Barta's bound for the Heisenberg model on a 16-site fragment of the square lattice

For 16 spins 1/2, H = Σ Sᵢ·Sⱼ over 22 bonds: 1–2, 2–3, 2–5, 3–4, 3–6, 4–7, 5–6, 5–9, 6–7, 6–10, 7–8, 7–11, 8–12, 9–10, 9–14, 10–11, 10–15, 11–12, 11–16, 13–14, 14–15, 15–16. Bound the lowest energy E with total Sᶻ = 0, and the step from E to the lowest energy with Sᶻ = 1.

Bounds are rounded outwards (lower ones down, upper ones up) unless marked “about”. Errors and the step's range come from the printed bounds.

Rotating the sublattice {1,3,5,7,10,12,14,16} by π about z (Marshall) makes every exchange element −1/2, so E ≥ min Hψ/ψ for any ψ > 0 on the 12,870 configurations with 8 spins down. By Lieb–Mattis the ground state has spin (8 − 8)/2 = 0, so E is its energy. If a counts antiparallel bonds, ψ = 1 has Hψ/ψ = 5.5 − a. As a is at most 22 and averages 22×2×8×8/(16×15) = 176/15, −16.5 ≤ E ≤ −6.233.

Take ψ = tᵃ with t = 1.29. Exchanging an antiparallel bond's spins adds −½t^(the change in a) to the diagonal energy. The worst configuration at each a:
a | configurations | down spins of the worst | Hψ/ψ
22 | 2 | {2,4,6,8,9,11,13,15} | −5.5 − ½(3t⁻² + 2t⁻³ + 9t⁻⁴ + 4t⁻⁵ + 4t⁻⁶) ≥ −9.487
20 | 8 | {2,4,6,9,11,12,13,15} | −4.5 − ½(t² + 5t⁻² + 2t⁻³ + 7t⁻⁴ + 4t⁻⁵ + t⁻⁶) ≥ −9.233
19 | 16 | {1,3,6,8,9,11,13,15} | −4 − ½(t + 2 + t⁻¹ + 5t⁻² + t⁻³ + 6t⁻⁴ + 2t⁻⁵ + t⁻⁶) ≥ −9.240
18 | 68 | {1,4,5,6,8,11,14,15} | −3.5 − ½(5 + 4t⁻¹ + 2t⁻² + 6t⁻⁴ + t⁻⁶) ≥ −9.344
17 | 172 | {2,4,5,8,9,11,13,15} | −3 − ½(t⁵ + 2 + 2t⁻¹ + 5t⁻² + 2t⁻³ + 5t⁻⁴) ≥ −9.433
16 | 310 | {2,4,5,8,10,11,13,15} | −2.5 − ½(t² + 2t + 5 + 2t⁻¹ + 6t⁻²) ≥ −9.701
15 | 704 | {2,3,8,9,10,11,13,15} | −2 − ½(t⁴ + 2t + 5 + t⁻¹ + 6t⁻²) ≥ −9.365
14 | 1404 | {2,4,5,10,11,12,13,15} | −1.5 − ½(3t² + 2t + 7 + 2t⁻¹) ≥ −9.562
13 | 1764 | {1,3,6,8,9,10,13,15} | −1 − ½(t⁶ + t² + 3t + 5 + 3t⁻²) ≥ −9.473
12 | 2394 | {1,4…8,14,15} | −0.5 − ½(t⁶ + 2t² + 4t + 5) ≥ −9.549
11 | 2456 | {2,3,5,6,10,12,13,15} | −½(t⁶ + t³ + 3t² + 2t + 4) ≥ −9.164
10 | 1620 | {1,5,6,7,9,10,11,13} | 0.5 − ½(2t⁵ + 6t² + 2) ≥ −9.065
9 | 1076 | {1,5…11} | 1 − ½(2t⁵ + 2t⁴ + 2t² + 3) ≥ −8.506
8 | 596 | {2,3,5,8,9,12,13,14} | 1.5 − ½(t⁵ + 3t⁴ + t³ + t² + 2t) ≥ −7.636
7 | 192 | {1,4,7,8,11,12,13,14} | 2 − ½(t⁶ + t⁴ + t³ + 4t²) ≥ −6.091
6 | 66 | {5…12} | 2.5 − ½(2t⁵ + 4t⁴) ≥ −6.611
5 | 20 | {2…8,12} | 3 − ½(t⁶ + 2t⁴ + 2t²) ≥ −3.738
4 | 2 | {1…8} | 3.5 − ½(2t⁶ + t⁴ + t²) ≥ −3.325
So E ≥ −9.701. Raising t worsens the row a = 14, and lowering it a = 16. Numerically, those values of a hold 12% and 11% of the true state's weight.

For comparison, H is the sum of the stars of 1, 2, 3 and 4 bonds around {1,3,5,7,10,12,14,16}, with the minima −(1 + 2)/4, −(2 + 2)/4, −(3 + 2)/4 and −(4 + 2)/4, so E ≥ −0.75 − 2×1 − 3×1.25 − 2×1.5 = −9.5.

The eigenvector certifies −8.48724 ≤ E ≤ −8.48723. Barta's and Rayleigh's bounds, each optimized, with parameters counted after symmetry and errors relative to that upper end:
  tᵃ (1 parameter): −9.698 (14%) and −8.035 (5.3%)
  a factor per bond (13 parameters, 0.1 s): −9.207 (8.5%) and −8.270 (2.6%)
  + pairs at distance 2 (29 parameters, 0.3 s): −9.049 (6.6%) and −8.357 (1.5%)
  + all pairs (56 parameters, 0.9 s): −8.843 (4.2%) and −8.431 (0.66%)
Rayleigh's best t is about 1.411, and at its unrounded value Barta's bound is about −12.1.

With 7 spins down, such functions give [−8.574, −8.12]. So by them alone the singlet–triplet gap lies between −8.574 + 8.431 = −0.143 and −8.12 + 8.843 = 0.723, which doesn't even show its sign. That sector's eigenvector certifies [−8.16876, −8.16875], and the two eigenvectors narrow the difference to [0.31847, 0.31849].